Extended Bose–Hubbard model on the zigzag chain at fixed chemical potential: moment bootstrap

Each site of the infinite zigzag chain (short bonds join i to i + 1, and long bonds i to i + 2) holds any number of bosons, n = b†b. A site has 2 short bonds and 2 long bonds.
H = −Σ_short (b_i†b_j + h.c.) − ¼ Σ_long (b_i†b_j + h.c.) + 3 Σ_short n_i n_j + ¾ Σ_long n_i n_j + 8 Σ n_i(n_i − 1) − 10 Σ n_i.
Bound e, the lowest energy per site over all particle numbers.

Bounds and proved ranges are rounded outwards (lower ends down, upper ends up). Gaps come from the rounded bounds.

For a first lower bound, dropping (b_i − b_j)†(b_i − b_j) ≥ 0 and n_i n_j ≥ 0 from every bond leaves 8n(n − 1) − (25/2)n on each site. For n = 0, 1, 2, … this convex function starts 0, −25/2, −9, 21/2, so e ≥ −25/2.

Trial states give the upper bounds −6.306 from a mean-field product with ⟨n⟩ = 0.93 and |⟨b⟩| = 0.41; −6.517 from a product of clusters of 4 sites; −6.507, −6.619, −6.619 and −6.619 from matrix-product states of bond dimension 2, 4, 8 and 12.

The bootstrap works with the moments of a large periodic lattice's ground state, which stays a ground state when averaged over the space group, complex conjugation and the global phase. Let 1 be a neighbour of site 0 across a short bond and 2 be a neighbour across a long bond, and average over the choices. Then
e = −10⟨n⟩ + 8⟨b†²b²⟩ − 2⟨b₀†b₁⟩ − ½⟨b₀†b₂⟩ + 3⟨n₀n₁⟩ + ¾⟨n₀n₂⟩.
Minimizing this under constraints that the ground state obeys gives a lower bound. For any operators O, the matrix ⟨O†O′⟩ is positive (positivity), and ⟨[H, O]⟩ = 0 (stationarity). As no O can lower the energy, the matrix G(O, O′) = ½⟨O†[H, O′] + O′†[H, O]⟩ is positive too (stability). For example,
G(b, b) = 10⟨n⟩ − 16⟨b†²b²⟩ + 2⟨b₀†b₁⟩ + ½⟨b₀†b₂⟩ − 6⟨n₀n₁⟩ − (3/2)⟨n₀n₂⟩
G(b†, b†) = −10 + (59/2)⟨n⟩ + 16⟨b†²b²⟩ − 2⟨b₀†b₁⟩ − ½⟨b₀†b₂⟩ + 6⟨n₀n₁⟩ + (3/2)⟨n₀n₂⟩
G(n, n) = 2⟨b₀†b₁⟩ + ½⟨b₀†b₂⟩
G(b², b²) = 4⟨b†²b²⟩ − 32⟨b†³b³⟩ + 4⟨b₀†²b₀b₁⟩ + ⟨b₀†²b₀b₂⟩ − 12⟨b₀†²b₁†b₀²b₁⟩ − 3⟨b₀†²b₂†b₀²b₂⟩
G(b†b², b†b²) = −6⟨b†²b²⟩ − 38⟨b†³b³⟩ − 16⟨b†⁴b⁴⟩ + 4⟨b₀†²b₀b₁⟩ + ⟨b₀†²b₀b₂⟩ − 6⟨b₀†²b₁†b₀²b₁⟩ − (3/2)⟨b₀†²b₂†b₀²b₂⟩ + 2⟨b₀†³b₀²b₁⟩ + ½⟨b₀†³b₀²b₂⟩ − 6⟨b₀†³b₁†b₀³b₁⟩ − (3/2)⟨b₀†³b₂†b₀³b₂⟩
G(b†², b†²) = −8 + 206⟨n⟩ + 188⟨b†²b²⟩ + 32⟨b†³b³⟩ − 8⟨b₀†b₁⟩ − 2⟨b₀†b₂⟩ + 48⟨n₀n₁⟩ + 12⟨n₀n₂⟩ − 4⟨b₀†²b₀b₁⟩ − ⟨b₀†²b₀b₂⟩ + 12⟨b₀†²b₁†b₀²b₁⟩ + 3⟨b₀†²b₂†b₀²b₂⟩
G(b, b†b²) = −6⟨b†²b²⟩ − 16⟨b†³b³⟩ + 2⟨b₀†²b₀b₁⟩ + ½⟨b₀†²b₀b₂⟩ − 6⟨b₀†²b₁†b₀²b₁⟩ − (3/2)⟨b₀†²b₂†b₀²b₂⟩

The first rung is positivity for the operators 1, b₀², b₀³, and b, b† and n on site 0 and its 4 neighbours. Later rungs add stationarity and stability, which grow with the moments in use, and these groups of operators with their adjoints (not counting any that the first rung has):
hops (8 operators): b_i†b_j, n_j on bonds at site 0
far (48 operators): b within seven steps
two-step (20 operators): b_i†b_k for two-step paths that contain site 0, other than the hops
cubics (42 operators): b_i, n_i b_i, n_i b_j, b_i†b_j² on the hops' bonds
pairs (17 operators): b_i², b_i b_j there
quartics (25 operators): b_i†²b_i², b_i†²b_i b_j, n_i n_j there
integers: ⟨O†(n₀ − m)(n₀ − m − 1)O′⟩ is positive, for m = 0…3 and O of degree 2 or less
Each dual certificate is checked in interval arithmetic. Its residual is controlled by a priori bounds ⟨b†ᵏbᵏ⟩ ≤ 1.8, 1.4, 0.51, 0.21, … for k = 1, 2, …, which follow from G(bᵏ, bᵏ) ≥ 0.

Each row keeps the earlier constraints. Where there was a choice, the first column shows the gap that each candidate would leave, and the best was taken. Gaps to −6.619 are relative to the size of the best trial state's hopping energy, which is 0.778.
gap if added | added | moments | largest matrix | e ≥ | gap | seconds (other candidates excluded)
– | first rung | 11 | 6 | −8.751 | 274% | 0.03
– | stationarity and stability | 29 | 6 | −8.751 | 274% | 0.03
hops 82%, far 274%, two-step 100%, cubics 43%, pairs 274%, quartics 274%, integers 180% | cubics | 100 | 26 | −6.953 | 43% | 0.07
hops 33%, far 39%, two-step 33%, pairs 35%, quartics 33%, integers 43% | quartics | 204 | 31 | −6.876 | 33% | 0.1
hops 24%, far 30%, two-step 25%, pairs 26%, integers 21% | integers | 204 | 31 | −6.783 | 21% | 0.2
hops 14%, far 17%, two-step 16%, pairs 20% | hops | 691 | 39 | −6.727 | 14% | 2
far 12%, two-step 11%, pairs 14% | two-step | 791 | 59 | −6.701 | 11% | 2
far 9.4%, pairs 10% | far | 2043 | 59 | −6.692 | 9.4% | 16
– | pairs | 2044 | 59 | −6.691 | 9.3% | 16
The last rung has 166 stationarity equations. Its gap is 36% without stability, 20% without quartics, 13% without integers, 13% without hops, 12% without two-step, 11% without cubics, 10% without far, 9.5% without stationarity and 9.4% without pairs.

Some optimal moments of the first and last rungs follow. They are uncertified, and quantities at an optimum use their unrounded values. Extremizing a moment on the last rung, with the energy held below the best trial state's, proves a range for it. A dash marks a first-rung moment that isn't in e, or a range that wasn't calculated.
moment | first rung | last rung | proved range
⟨n⟩ | 1.00 | 0.93 | 0.82 to 1.01
⟨b†²b²⟩ | 0.000 | 0.065 | 0.046 to 0.084
⟨b₀†b₁⟩ | 1.00 | 0.43 | 0.32 to 0.48
⟨b₀†b₂⟩ | 1.000 | 0.314 | –
⟨n₀n₁⟩ | 1.000 | 0.827 | –
⟨b†³b³⟩ | – | 0.001 | –
At the last optimum, G(b, b†b²)² ≤ G(b, b) G(b†b², b†b²) reads 0.230² ≤ 3.05 × 0.190. The bounds leave open whether the density is exactly 1. In all, −6.691 ≤ e ≤ −6.619. Fitted to the last rung's moments, the operator A ≈ b₀ + 0.49n₀b₀ − 0.58 Σ_short b_j + 0.48 Σ_long b_j + 0.28n₀ Σ_short b_j − 0.062n₀ Σ_long b_j − 2.46 Σ_short n_j b_j + 0.28 Σ_long n_j b_j has ⟨A†A⟩ = 0.019 before rounding, against 0.93 for its first term alone, so its square is a nearly tight constraint.

With stationarity, stability, cubics, quartics and integers added, at other chemical potentials:
coefficient of Σ n | e ≥ | trial state's e | ⟨n⟩
−2 | −1.40 | −1.25 | 0.32 to 0.57
−6 | −3.63 | −3.44 | 0.53 to 0.81
−14 | −10.708 | −10.619 | 0.962 to 1.039
−18 | −14.81 | −14.61 | 0.98 to 1.24